Ising model on the trellis lattice, with J₁, J₂, J₂′, J₃, J₄ and h

The infinite trellis lattice has sites (0,0), (0,1), repeated with periods (2,0) and (1,2), with metric R² = x² + 3y². Each site has a spin σ = ±1, and H = Σ J σᵢσⱼ − Σ h σᵢ, counting each pair once, with couplings labelled by symmetry class.

class | R² | example | pairs per site
1 | 3 | (0,0) to (0,1) | 1/2
2 | 4 | (1,−1) to (0,0) | 1
2′ | 4 | (0,0) to (2,0) | 1
3 | 7 | (0,0) to (2,1) | 1
4 | 12 | (3,−1) to (0,0) | 1

Bound the ground-state energy per site, E₀, for (J₁, J₂, J₂′, J₃, J₄, h) = (3, 1, 1, 1, −1, 1), (4, −3, 1, −1, 1, 1), (−3, 3, 1, 1, 1, 5), (−6, 3, 5, −1, 2, 9), (6, 5, 1, −1, −2, 12) and (6, 2, 3, 2, −1, 18).

With spatial averages M = ⟨σ⟩ and C = ⟨σᵢσⱼ⟩, the energy per site is E = (1/2)J₁C₁ + J₂C₂ + J₂′C₂′ + J₃C₃ + J₄C₄ − hM. An inequality that holds in every state of a small cluster can be averaged over all the cluster's symmetry images. That makes it a linear constraint on these moments in any configuration, periodic or not. Below, a, b, c, … are the values on a cluster's sites, in order, and brackets give the classes of their pairs. Each step adds a constraint that the last optimum violates, and minimizes E again. The steps were picked from a wider search, with the final certificate known.

For (3, 1, 1, 1, −1, 1), E = −M + (3/2)C₁ + C₂ + C₂′ + C₃ − C₄. Term by term, E ≥ −13/2 at the moments (M, C₁, C₂, C₂′, C₃, C₄) = (1, −1, −1, −1, −1, 1).
On the pair a (0,0), b (0,1) [in class 1], L₁ = ⟨(1−a)(1−b)⟩ = 1 − 2M + C₁ ≥ 0. It was −2 at the last optimum; now linear programming gives E ≥ −11/2 at (0, −1, −1, −1, −1, 1).
On the right triangle a (0,0), b (2,0), c (0,1) [ac in class 1; ab in 2′; bc in 3], ⟨(a+b+c)²⟩ = 3 + 2C₁ + 2C₂′ + 2C₃ ≥ 1, as the sum is odd, so L₂ = 1 + C₁ + C₂′ + C₃ ≥ 0. It was −2; now E ≥ −7/2 at (1, 1, −1, −1, −1, 1).
On (0,0), (2,0) [in class 2′], L₃ = ⟨(1−a)(1−b)⟩ = 1 − 2M + C₂′ ≥ 0. It was −2, but (1/2, 0, −1, 0, −1, 1) still reaches −7/2.
On (1,−1), (−2,0), (0,0) [ac in 2; bc in 2′; ab in 4], (a−b+c)² ≥ 1 gives L₄ = 1 + C₂ − C₂′ − C₄ ≥ 0. It was −1, but (0, −1, −1, −1, 1, 1) still reaches −7/2.
On (1,−1), (0,0), (2,0) [ab, ac in 2; bc in 2′], (a+b+c)² ≥ 1 gives L₅ = 1 + 2C₂ + C₂′ ≥ 0. It was −2; now E ≥ −17/6 at (1/3, −1/3, −1/3, −1/3, −1/3, 1).
The certificate is E + 17/6 = (1/2)L₁ + L₂ + (1/3)L₄ + (1/3)L₅ + (2/3)(1 − C₄), in which no term is negative. From above, a search of periodic cells suggests σ = −1 only where x + 3y ≡ 0, 1, 2 mod 6 (12-site cell). Per cell 6 of 6, 8 of 12, 8 of 12, 4 of 12 and 0 of 12 pairs are antiparallel, and the moments are (0, −1, −1/3, −1/3, 1/3, 1), so E₀ = −17/6.
Relative to the ordering energy (a uniformly random configuration’s energy minus this one’s), 17/6, the gap went 129%, 94%, 24%, 24%, 24%, 0, and dropping one constraint reopens it to 12% (L₁), 59% (L₂), 24% (L₄) or 24% (L₅). The simpler choice of σ = −1 only where 2x − y ≡ 0, 1 mod 6 (6-site cell) has moments (1/3, −1/3, −1/3, −1/3, 1/3, 1), so the certificate's nonzero term is L₂ = 2/3, and it lies 2/3 above the lower bound.

For (4, −3, 1, −1, 1, 1), E = −M + 2C₁ − 3C₂ + C₂′ − C₃ + C₄. With L₁ to L₅, E ≥ −8 at (0, −1, 1, −1, 1, −1).
On the sites of L₅, (b+c−a)² ≥ 1 gives L₆ = 1 − 2C₂ + C₂′ ≥ 0. It was −2; now E ≥ −6 at (0, −1, 1, 1, 1, −1).
On the sites of L₂, (a−b+c)² ≥ 1 gives L₇ = 1 + C₁ − C₂′ − C₃ ≥ 0. It was −2; now E ≥ −5 at (0, −1, 0, −1, 1, −1).
On the sites of L₄, (a+b+c)² ≥ 1 gives L₈ = 1 + C₂ + C₂′ + C₄ ≥ 0. It was −1; now E ≥ −14/3 at (0, −1, 1/3, −1/3, 1/3, −1).
The certificate is E + 14/3 = (1/2)L₁ + (5/3)L₆ + L₇ + (1/3)L₈ + (1/2)(1 + C₁) + (2/3)(1 + C₄). Take σ = −1 only where 2x + 3y ≡ 0, 1, 5 mod 6 (6-site cell). Per cell 3 of 3, 2 of 6, 4 of 6, 2 of 6 and 6 of 6 pairs are antiparallel, which matches the optimum, so E₀ = −14/3.
Relative to the ordering energy, 14/3, the gap went 71%, 29%, 7.1%, 0, and dropping one constraint reopens it to 7.1% (L₁), 71% (L₆), 29% (L₇) or 7.1% (L₈). For general couplings the multipliers are h/2 on L₁, (J₂′ − J₂ − J₃)/3 on L₆, −J₃ on L₇, (J₂ + 2J₂′ − 2J₃)/3 on L₈, (J₁ + 2J₃ − h)/2 on (1 + C₁) and (2J₃ + 3J₄ − J₂ − 2J₂′)/3 on (1 + C₄). Varying h alone, the proof holds for 0 ≤ h ≤ 2.

For (−3, 3, 1, 1, 1, 5), E = −5M − (3/2)C₁ + 3C₂ + C₂′ + C₃ + C₄. With L₁ to L₈, E ≥ −21/2 at (1, 1, −1, 1, −1, −1).
On (1,−1), (0,0) [in class 2], L₉ = ⟨(1−a)(1−b)⟩ = 1 − 2M + C₂ ≥ 0. It was −2; now E ≥ −6 at (1/2, 1, 0, 0, −1, −1).
On (0,0), (2,1) [in class 3], L₁₀ = ⟨(1−a)(1−b)⟩ = 1 − 2M + C₃ ≥ 0. It was −1; now E ≥ −11/2 at (0, 1, −1, 1, −1, −1).
On the sites of L₂, (b+c−a)² ≥ 1 gives L₁₁ = 1 − C₁ − C₂′ + C₃ ≥ 0. It was −2; now E ≥ −31/6 at (1/3, 1, −1/3, −1/3, −1/3, −1/3).
On the rhombus a (−1,−1), b (1,−1), c (0,0), d (2,0) [ac, bc, bd in 2; ab, cd in 2′; ad in 4], ⟨(a+b+c+d−1)²⟩ = 5 − 8M + 6C₂ + 4C₂′ + 2C₄ ≥ 1, so L₁₂ = 2 − 4M + 3C₂ + 2C₂′ + C₄ ≥ 0. It was −4/3; now E ≥ −25/6 at (2/3, 1, 1/3, 1/3, 1/3, −1).
On (3,−1), (0,0) [in class 4], L₁₃ = ⟨(1−a)(1−b)⟩ = 1 − 2M + C₄ ≥ 0. It was −4/3; now E ≥ −4 at (1/2, 1, 0, 0, 0, 0).
The certificate is E + 4 = (3/8)L₉ + (1/4)L₁₀ + (3/4)L₁₁ + (7/8)L₁₂ + (1/8)L₁₃ + (3/4)(1 − C₁). Take σ = −1 only at (0,0), (0,1), with periods (4,0), (2,4) (8-site cell). Per cell 0 of 4, 4 of 8, 4 of 8, 4 of 8 and 4 of 8 pairs are antiparallel, which matches the optimum, so E₀ = −4.
Relative to the ordering energy, 4, the gap went 163%, 50%, 38%, 29%, 4.2%, 0, and dropping one constraint reopens it to 5.4% (L₉), 38% (L₁₁), 29% (L₁₂) or 4.2% (L₁₃). Dropping just L₁₀ costs nothing. As C₂′ = −(3/4)L₉ + (1/2)L₁₀ − (1/2)L₁₁ + (1/4)L₁₂ − (1/4)L₁₃ + (1/2)(1 − C₁), any configuration within ε of E₀ has −2ε ≤ C₂′ ≤ 2ε.

For (−6, 3, 5, −1, 2, 9), E = −9M − 3C₁ + 3C₂ + 5C₂′ − C₃ + 2C₄. With L₁ to L₁₃, E ≥ −47/5 at (1/5, 1, 1/5, −3/5, 1, −3/5).
On the sites of L₂, (a+b−c)² ≥ 1 gives L₁₄ = 1 − C₁ + C₂′ − C₃ ≥ 0. It was −8/5; now E ≥ −39/5 at (1/5, 1, 1/5, −3/5, −3/5, −3/5).
The certificate is E + 39/5 = (13/10)L₃ + (3/10)L₆ + (6/5)L₁₂ + (4/5)L₁₃ + L₁₄ + 2(1 − C₁). Take σ = −1 only where x ≡ 0, 1 mod 5 (10-site cell). Per cell 0 of 5, 4 of 10, 8 of 10, 8 of 10 and 8 of 10 pairs are antiparallel, which matches the optimum, so E₀ = −39/5.
Relative to the ordering energy, 39/5, the gap went 21%, 0, and dropping one constraint reopens it to 15% (L₁₂), 11% (L₁₃) or 21% (L₁₄). Dropping just L₃ or L₆ costs nothing. The simpler choice of σ = −1 only at (0,0), (0,1), with periods (4,0), (2,4) (8-site cell) has moments (1/2, 1, 0, 0, 0, 0), so the certificate's nonzero term is L₆ = 1, and it lies (3/10)·1 = 3/10 above the lower bound.

For (6, 5, 1, −1, −2, 12), E = −12M + 3C₁ + 5C₂ + C₂′ − C₃ − 2C₄. With L₁ to L₁₄, E ≥ −10 at (1/3, −1/3, −1/3, −1/3, 1, 1).
On a (0,1), b (−2,0), c (1,−1), d (2,0) [cd in 2; ab, da in 3; bc in 4], one of a = b, b = c, c ≠ d, d = a must fail. Their failure rates obey 2(1 − C₃)/2 + (1 − C₄)/2 + (1 + C₂)/2 ≥ 1, or L₁₅ = 2 + C₂ − 2C₃ − C₄ ≥ 0. It was −4/3; now E ≥ −28/3 at (1/3, −1/3, −1/3, −1/3, 1/3, 1).
The certificate is E + 28/3 = 3L₁ + (5/3)L₃ + (3/2)L₄ + (5/6)L₅ + (4/3)L₉ + (1/2)L₁₅. Take σ = −1 only where 2x − y ≡ 0, 1 mod 6 (6-site cell). Per cell 2 of 3, 4 of 6, 4 of 6, 2 of 6 and 0 of 6 pairs are antiparallel, which matches the optimum, so E₀ = −28/3.
Relative to the ordering energy, 28/3, the gap went 7.1%, 0, and dropping one constraint reopens it to 21% (L₁) or 7.1% (L₁₅). Dropping just L₃, L₄, L₅ or L₉ costs nothing. For general couplings the multipliers are J₁/2 on L₁, (4J₂′ + 2J₃ + h − J₁ − 2J₂ − 6J₄)/6 on L₃, (J₃ − 2J₄)/2 on L₄, (J₁ + 2J₂ + 2J₂′ + J₃ − h)/6 on L₅, (J₂ + 3J₄ + h − J₁ − 2J₂′ − J₃)/3 on L₉ and −J₃/2 on L₁₅. Varying h alone, the proof holds for 8 ≤ h ≤ 17. Above 17 the structure is beaten by σ = +1 everywhere, with moments (1, 1, 1, 1, 1, 1).

For (6, 2, 3, 2, −1, 18), E = −18M + 3C₁ + 2C₂ + 3C₂′ + 2C₃ − C₄. With L₁ to L₁₅, E ≥ −31/3 at (1/3, −1/3, −1/3, −1/3, −1/3, 1).
On the rectangle a (0,0), b (2,0), c (0,1), d (2,1) [ac, bd in 1; ab, cd in 2′; ad, bc in 3], ⟨(a+b+c+d−1)²⟩ = 5 − 8M + 4C₁ + 4C₂′ + 4C₃ ≥ 1, so L₁₆ = 1 − 2M + C₁ + C₂′ + C₃ ≥ 0. It was −2/3; now E ≥ −10 at (1/2, 0, 0, 0, 0, 1).
On a (−2,0), b (0,0), c (2,0), d (−2,1), e (0,1), f (2,1), g (1,2), add these lines, whose means follow the arrows:
  −d − 2g − 3(a + b + e) − 4(c + f) → −20M
  2cf + ad + be → 4C₁
  2fg → 2C₂
  ab + bc + de + ef → 4C₂′
  3bd + ae + bf + ce → 6C₃
  −4dg → −4C₄
  2cg − 2bg → 0, in a further class 5, with R² = 13
  ac − df → 0, in a further class 6, with R² = 16
  af − cd → 0, in a further class 7, with R² = 19
Over 2⁷ states the least sum is −12, so L₁₇ = 6 − 10M + 2C₁ + C₂ + 2C₂′ + 3C₃ − 2C₄ ≥ 0. It was −1; now E ≥ −29/3 at (2/3, 1/3, 1/3, 1/3, 1/3, 1).
The certificate is E + 29/3 = (7/3)L₁ + (8/3)L₃ + (1/3)L₄ + (4/3)L₉ + L₁₀ + (1/3)L₁₇. Take σ = −1 only where x + 3y ≡ 0 mod 6 (12-site cell). Per cell 2 of 6, 4 of 12, 4 of 12, 4 of 12 and 0 of 12 pairs are antiparallel, which matches the optimum, so E₀ = −29/3.
Relative to the ordering energy, 29/3, the gap went 6.9%, 3.4%, 0, and dropping one constraint reopens it to 14% (L₁), 14% (L₃), 5.5% (L₉), 3.4% (L₁₀) or 3.4% (L₁₇). Dropping just L₄ costs nothing. As C₂′ = 1/3 − (2/3)L₁ − (1/3)L₃ − (2/3)L₄ + (1/3)L₉ − L₁₀ + (1/3)L₁₇, any configuration within ε of E₀ has 1/3 − 2ε ≤ C₂′ ≤ 1/3 + ε.

The searches whose results were kept took 0.4 s.